The best shape of cluster for the t–J model on the square lattice at n = 3/4

Spin-½ electrons move on an infinite two-dimensional lattice, and the operators c are projected so that no site is doubly occupied. The bond vectors, in the lattice basis, are (1,0), (0,1). Each site has four bonds.

  H = Σ_bonds [−t T_ij + J(S_i·S_j − (1/4) n_i n_j)],

with T_ij = Σ_σ (c†_iσ c_jσ + h.c.), n_i = n_i↑ + n_i↓ and S_i the spin at i. Here t = 1 and J = 0.4. There are n = 3/4 electrons per site, and e is the ground-state energy per site.

Which of these clusters of six sites gives the highest lower bound on e? Sites are named by position, so 10 is the site at (1,0).
  (a) 00 01 02 10 12 20
  (b) 00 01 02 11 20 21
  (c) 02 10 11 12 13 21
  (d) 02 10 11 12 13 22
  (e) 01 02 10 11 21 22
  (f) 00 01 02 10 11 20
  (g) 00 01 02 10 11 21
  (h) 01 02 10 11 12 21
  (i) 00 01 02 10 11 12

Bounds are rounded outwards (lower ones down, upper ones up). Gaps come from the printed numbers.

Averaging a ground state over the lattice's symmetries keeps its energy and gives equivalent terms equal means. So if a cluster operator h has the same total coefficient, for each type of term, as one cell of H − μ Σ n_i, then e − 0.75μ = ⟨h⟩, which is at least the lowest level λ of h over all sectors of particle number and Sᶻ. Each bound has its own best μ, and a cluster's means refer to a mixture of the lowest states of h with the right density. A cell has two bonds, so with the sites numbered as listed, equal weights are:
cluster | bonds | shape | weight of a bond | of a site
(a) | 12 14 23 35 46 | path | 2/5 | 1/6
(b) | 12 23 24 46 56 | tree | 2/5 | 1/6
(c) | 14 23 34 36 45 | tree | 2/5 | 1/6
(d) | 14 23 34 45 46 | tree | 2/5 | 1/6
(e) | 12 14 34 45 56 | tree | 2/5 | 1/6
(f) | 12 14 23 25 45 46 | 4-ring, two dangling sites | 1/3 | 1/6
(g) | 12 14 23 25 45 56 | 4-ring, two dangling sites | 1/3 | 1/6
(h) | 12 14 25 34 45 46 | 4-ring, two dangling sites | 1/3 | 1/6
(i) | 12 14 23 25 36 45 56 | two 4-rings | 2/7 | 1/6

Upper bounds come from trial states. Uncorrelated sites, filled at random, have energy −0.1125. A Fermi sea with one fixed spin direction on each site (a net spin of 0.38 per site) gives e ≤ −0.6563. Separate strips holding 7/8 of the bonds, in matrix-product states of bond dimension 120, give e ≤ −0.7895. A gap is the distance from a lower bound to −0.7895, relative to the energy −0.1125 + 0.7895 = 0.6770 gained over the uncorrelated sites.

Each bound is at its best μ. N lists the particle numbers in one optimal mixture, with uncertified probabilities.
cluster | equal weights | optimized weights | gap | N | seconds
(a) | −1.2612 | −1.2290 | 65% | 4 (0.50), 5 (0.50) | 0.1
(b) | −1.2456 | −1.1701 | 56% | 4 (0.50), 5 (0.50) | 0.3
(c) | −1.2203 | −1.1465 | 53% | 4 (0.50), 5 (0.50) | 0.1
(d) | −1.1800 | −1.0830 | 43% | 4 (0.493), 5 (0.504), others (0.003) | 0.2
(e) | −1.2298 | −1.1613 | 55% | 4 (0.50), 5 (0.50) | 0.2
(f) | −1.1295 | −1.0510 | 39% | 4 (0.50), 5 (0.50) | 0.1
(g) | −1.1234 | −1.0520 | 39% | 4 (0.50), 5 (0.50) | 0.2
(h) | −1.1212 | −1.0423 | 37% | 4 (0.50), 5 (0.50) | 0.2
(i) | −1.0491 | −1.0275 | 35% | 4 (0.53), 5 (0.44), 6 (0.03) | 0.2

Cluster (i) is best either way. Here a cluster with more bonds always gives the better optimized bound. Reweighting helps (d) most, by 0.0970.

The weights of (a), at μ = 1.96, round to
  h = −0.57 T_12 − 0.94(T_14 + T_23)/2 − 0.49(T_35 + T_46)/2 + 0.26 S_1·S_2 + 0.38(S_1·S_4 + S_2·S_3)/2 + 0.16(S_3·S_5 + S_4·S_6)/2 − 0.04 n_1 n_2 − 0.09(n_1 n_4 + n_2 n_3)/2 − 0.07(n_3 n_5 + n_4 n_6)/2 − 1.04(n_1 + n_2)/2 − 0.7(n_3 + n_4)/2 − 0.22(n_5 + n_6)/2.
With 0, 1, 2, … electrons the lowest levels are about 0.00, −1.33, −2.13, −2.53, −2.700, −2.698, −2.54. The proved minimum gives e ≥ −2.6998 + 1.96 × 0.75 = −1.2298. A separate certificate, not shown, has less rounded coefficients, and its own minimum over all particle numbers gives −1.2290.

The weights of (h), at μ = 1.88, round to
  h = −0.78(T_12 + T_25)/2 − 0.97(T_14 + T_45)/2 − 0.25(T_34 + T_46)/2 + 0.14(S_1·S_2 + S_2·S_5)/2 + 0.47(S_1·S_4 + S_4·S_5)/2 + 0.19(S_3·S_4 + S_4·S_6)/2 − 0.2(n_1 n_2 + n_2 n_5)/2 − 0.2(n_1 n_4 + n_4 n_5)/2 + 0.2(n_3 n_4 + n_4 n_6)/2 − 0.67(n_1 + n_5)/2 − 0.3 n_2 − 0.25(n_3 + n_6)/2 − 0.66 n_4.
The levels are about 0.00, −1.34, −2.22, −2.37, −2.452, −2.452, −2.406. The proved minimum gives e ≥ −2.4523 + 1.88 × 0.75 = −1.0423.

For (i), at μ = 1.9, h is the sum over rows of the coefficient times the average of the operators.
operators | equal share | mean at equal shares (uncertified) | optimized coefficient, rounded
T_ij, total −2:
  T_12, T_23, T_45, T_56 | 4/7 | 0.42 | −1.13
  T_14, T_36 | 2/7 | 0.30 | −0.43
  T_25 | 1/7 | 0.43 | −0.44
S_i·S_j, total 0.8:
  S_1·S_2, S_2·S_3, S_4·S_5, S_5·S_6 | 4/7 | −0.12 | 0.45
  S_1·S_4, S_3·S_6 | 2/7 | −0.42 | 0.18
  S_2·S_5 | 1/7 | −0.20 | 0.17
n_i n_j, total −0.2:
  n_1 n_2, n_2 n_3, n_4 n_5, n_5 n_6 | 4/7 | 0.49 | −0.34
  n_1 n_4, n_3 n_6 | 2/7 | 0.62 | 0.06
  n_2 n_5 | 1/7 | 0.42 | 0.08
n_i, total −1.9:
  n_1, n_3, n_4, n_6 | 2/3 | 0.80 | −0.91
  n_2, n_5 | 1/3 | 0.66 | −0.99
The levels are about 0.00, −1.16, −1.89, −2.27, −2.453, −2.452, −2.452. The proved minimum gives e ≥ −2.4527 + 1.9 × 0.75 = −1.0277. A separate certificate with less rounded coefficients gives −1.0275. Equal weights let ⟨S_1·S_2⟩ exceed ⟨S_1·S_4⟩ by 0.30, and the optimum brings both to about −0.18.

The gap 0.2380 of (i) splits among the terms of H by the difference of their uncertified means:
term | coefficient per site | mean in the bound | in the best trial state | part of the gap
T_ij | −2 | 0.390 | 0.293 | 0.194
S_i·S_j | 0.8 | −0.178 | −0.120 | 0.046
n_i n_j | −0.2 | 0.530 | 0.542 | −0.002

Two shapes can share H, each adding its own λ. Pairing (i) with (a), (b), (c), (d), (e), (f), (g) or (h) gains nothing at this precision.

Result: −1.0275 ≤ e ≤ −0.7895, a gap of 35%. The lower bound comes from the separate certificate for cluster (i). The best mean-field energy found, −0.6563, is too high by 0.1332 to 0.3712.

With J set to zero, the optimized bounds become (a) −0.9276, (b) −0.9150, (c) −0.9001, (d) −0.8716, (e) −0.9090, (f) −0.8762, (g) −0.8678, (h) −0.8562 and (i) −0.8518, so the lead is unchanged.